Boundary terms in a cluster bound for the Kondo lattice model on the stacked kagome lattice at n = 1

Spin-½ electrons move on an infinite three-dimensional lattice with sites A, B and C in each cell. Each site i also has a localized spin ½, labelled i′. Each cell's bonds, with the far end's cell offset in brackets, are of two types:
  α: A–B, A–C, B–C, B–A(1,0,0), C–A(0,1,0), B–C(1,−1,0), with t = 1
  β (between layers): A–A(0,0,1), B–B(0,0,1), C–C(0,0,1), with t = 0.25
Each site has six bonds.

  H = −Σ_bonds t T_ij + Σ_sites J_K S_i·S_i′,

with T_ij = Σ_σ (c†_iσ c_jσ + h.c.), n_i = n_i↑ + n_i↓ and S_i the spin at i. Here J_K = 0.5. There is n = 1 electron per site, and e is the ground-state energy per site.

Take the cluster A000 B000 C000 A001, with sites numbered 1 to 4 in that order. Sites are named by position, so B100 is site B of cell (1,0,0). Which equalities between the means of equivalent operators raise its lower bound on e most, starting from equal weights?

Bounds are rounded outwards (lower ones down, upper ones up). Gaps and percentages come from the printed numbers.

Averaging a ground state over the lattice's symmetries keeps its energy and gives equivalent terms equal means. All sites are equivalent. So if a cluster operator h has the same total coefficient, for each type of term, as one cell of H − μ Σ n_i, then 3e − 3μ = ⟨h⟩, which is at least the lowest level λ of h over all sectors of particle number and Sᶻ. Each bound has its own best μ, and a cluster's means refer to a mixture of the lowest states of h with the right density. The cluster has the bonds α 12 13 23, β 14. Equal weights give
  h = −2(T_12 + T_13 + T_23) − 0.75 T_14 + 0.375(S_1·S_1′ + S_2·S_2′ + S_3·S_3′ + S_4·S_4′) − μ[0.75(n_1 + n_2 + n_3 + n_4)],
and e ≥ −2.7880 at μ ≈ 1.73. The largest sector has 346 states. Some of the means that should agree are (uncertified)
  T_12 1.209, T_23 1.418;
  n_1 0.735, n_2 0.711, n_4 1.842.

Upper bounds come from trial states. Uncorrelated sites, filled at random so as to minimize just the on-site terms, have energy −0.375. A Fermi sea among frozen local spins (hardly any net spin) gives e ≤ −1.7486. Separate rods holding 5/9 of the bonds, in matrix-product states of bond dimension 50, give e ≤ −1.5582. A gap is the distance from a lower bound to −1.7486, relative to the energy −0.375 + 1.7486 = 1.3736 gained over the uncorrelated sites.

If operators F and G are equivalent in the lattice, a multiple of F − G may be added to h, and the best one forces ⟨F⟩ = ⟨G⟩. Below, operators are averaged over the permutations generated by (2 3). We write d_i = n_i↑ n_i↓, X_ij = Σ_σ (c†_iσ c_jσ + h.c.) n_i,−σ, Y_ij = Σ_σ (c†_iσ c_jσ + h.c.)(n_i,−σ − n_j,−σ)² and S_ij = ½ c†_i σ c_j + h.c. (σ being the Pauli matrices). For the five types of operator whose means disagree most, among simple ones on up to three orbitals, imposing just the most violated relation gives
  n_4 − n_2, with mean 1.131: e ≥ −2.4102;
  n_1 S_1′·S_4′ − n_4 S_1′·S_4′, with mean 0.831: e ≥ −2.7872;
  S_1′·S_2′ − S_2′·S_3′, with mean 0.748: e ≥ −2.7873;
  d_4 − d_2, with mean 0.722: e ≥ −2.4842;
  n_2 S_1′·S_3′ − n_1 S_2′·S_3′, with mean 0.550: e ≥ −2.7873.
Each step below makes such trials and keeps the best, reoptimizing all coefficients. An arrow is a translation, and ~ another symmetry.
step | F | G | their sites | ⟨F⟩, ⟨G⟩ before | both after | lower bound | its rise as a share of the starting gap
1 | n_4 | n_2 | A001 ~ B000 | 1.842, 0.711 | 1.016 | −2.4102 | 36%
2 | X_23 | X_12 | B000 C000 ~ A000 B000 | 0.654, 0.422 | 0.488 | −2.3869 | 2.2%
3 | n_4 S_1·S_1′ | n_1 S_4·S_4′ | A001 A000 ~ A000 A001 | −0.060, −0.271 | −0.040 | −2.3727 | 1.4%
4 | S_2′·S_24 | S_4′·S_24 | B000 A001 ~ A001 B000 | 0.461, 0.063 | 0.133 | −2.3608 | 1.1%
5 | Y_23 | Y_12 | B000 C000 ~ A000 B000 | 0.898, 0.554 | 0.623 | −2.3550 | 0.6%
6 | S_2′·S_23 | S_1′·S_12 | B000 C000 ~ A000 B000 | 0.175, 0.075 | 0.117 | −2.3468 | 0.8%
7 | n_2 | n_1 | B000 ~ A000 | 1.019, 0.942 | 1.000 | −2.3447 | 0.2%
8 | n_1 T_23 | n_2 T_13 | A000 B000 C000 ~ B000 A000 C000 | 0.777, 0.715 | 0.734 | −2.3428 | 0.2%
9 | n_2 S_4·S_4′ | n_4 S_2·S_2′ | B000 A001 ~ A001 B000 | −0.080, −0.148 | −0.120 | −2.3421 | 0.1%
10 | S_2′·S_13 | S_1′·S_23 | B000 A000 C000 ~ A000 B000 C000 | −0.024, −0.125 | −0.014 | −2.3413 | 0.1%
11 | n_2 S_1·S_2′ | n_1 S_1′·S_2 | B000 A000 ~ A000 B000 | −0.042, −0.086 | −0.040 | −2.3402 | 0.1%
12 | n_2 S_1′·S_2′ | n_2 S_2′·S_3′ | B000 A000 ~ B000 C000 | 0.089, −0.329 | 0.163 | −2.3398 | 0.04%
13 | S_1·S_1′ | S_4·S_4′ | A000 → A001 | −0.107, −0.140 | −0.116 | −2.3389 | 0.1%
14 | n_2 S_1·S_1′ | n_2 S_3·S_3′ | B000 A000 ~ B000 C000 | −0.140, −0.161 | −0.148 | −2.3385 | 0.04%
15 | S_4′·S_14 | S_1′·S_14 | A001 A000 ~ A000 A001 | −0.175, −0.197 | −0.188 | −2.3382 | 0.03%

At step 2 the largest mismatch, 0.362 between n_1 T_23 and n_2 T_13, would have gained 0.0022, against 0.0233 for the one kept. Steps 2, 3, 4, 5, 6, 8, 9, 10, 11, 12, 14 and 15 bring in operators that h did not contain. Rounded to three decimals, the final certificate, at μ = 1.459, adds to h
  1.343(n_4 − n_2) + 0.153(X_23 − X_12) + 0.197(n_4 S_1·S_1′ − n_1 S_4·S_4′) + 0.162(S_2′·S_24 − S_4′·S_24) + 0.143(Y_23 − Y_12) + 0.29(S_2′·S_23 − S_1′·S_12) + 0.427(n_2 − n_1) + 0.155(n_1 T_23 − n_2 T_13) + 0.016(n_2 S_4·S_4′ − n_4 S_2·S_2′) + 0.149(S_2′·S_13 − S_1′·S_23) + 0.235(n_2 S_1·S_2′ − n_1 S_1′·S_2) + 0.014(n_2 S_1′·S_2′ − n_2 S_2′·S_3′) + 0.26(S_1·S_1′ − S_4·S_4′) + 0.114(n_2 S_1·S_1′ − n_2 S_3·S_3′) + 0.067(S_4′·S_14 − S_1′·S_14).
With 0, 1, 2, … electrons the lowest levels are about 0.00, −5.88, −11.20, −11.392, −11.392, −11.391, −11.385, −10.69, −8.78. The proved minimum gives e ≥ [−11.3920 + 1.459 × 3]/3 ≥ −2.3384. A separate certificate, not shown, has less rounded coefficients, and its own minimum over all particle numbers gives −2.3382.

Optimizing the weights of H's terms imposes 5 relations and gives −2.3544. Whole families (on any orbitals, primed or not), with P_ij = c†_i↑ c†_i↓ c_j↓ c_j↑ + h.c. and R_kij = c†_k↑ c†_k↓ (c_i↓ c_j↑ + c_j↓ c_i↑) + h.c., add to that:
family | more relations | lower bound | share of that gap closed
+ S_k·S_ij | 6 | −2.3376 | 2.8%
+ n_k S_i·S_j | 16 | −2.3407 | 2.3%
+ d_k S_i·S_j | 16 | −2.3430 | 1.9%
+ S_i·S_j | 6 | −2.3446 | 1.6%
+ X_ij | 4 | −2.3523 | 0.3%
+ n_i d_j | 4 | −2.3530 | 0.2%
+ n_i n_j | 1 | −2.3535 | 0.1%
+ d_i d_j | 1 | −2.3535 | 0.1%
+ P_ij | 1 | −2.3536 | 0.1%
+ d_i | 2 | −2.3540 | 0.1%
+ Y_ij | 1 | −2.3541 | 0.05%
+ the families on up to two orbitals together | 20 | −2.3423 | 2.0%
+ the families on up to three orbitals together | 61 | −2.3350 | 3.2%
The first eight families' largest mismatches at the optimized weights are S_4′·S_14 −0.035 against S_1′·S_14 −0.299; n_2 S_1′·S_3′ 0.055 against n_1 S_2′·S_3′ −0.271; d_1 S_1′·S_4′ −0.063 against d_4 S_1′·S_4′ −0.160; S_1′·S_2′ 0.037 against S_2′·S_3′ −0.250; X_23 0.560 against X_21 0.516; n_1 d_2 0.156 against n_2 d_3 0.133; n_1 n_2 0.860 against n_2 n_3 0.834; d_1 d_2 0.015 against d_2 d_3 0.0002.
The families d_k T_ij, n_k T_ij and R_kij, with three relations in all, gain next to nothing alone and have no row. The last row took 4 s from a warm start, and the 15 chosen relations reach 99.3% of its gain over their starting point.

The gap 0.5864 of the best bound splits among the terms of H by the difference of their uncertified means:
term | coefficient per site | mean in the bound | in the best trial state | part of the gap
S_i·S_i′ | 0.5 | −0.1180 | −0.0150 | 0.0515
T_ij on α bonds | −2 | 0.9946 | 0.8525 | 0.2842
T_ij on β bonds | −0.25 | 1.1468 | 0.1447 | 0.2505
These approximate parts add up to 0.5862.

Result: −2.3350 ≤ e ≤ −1.7486, a gap of 43%. The lower bound comes from adding the families on up to three orbitals together, by a separate certificate that is not shown.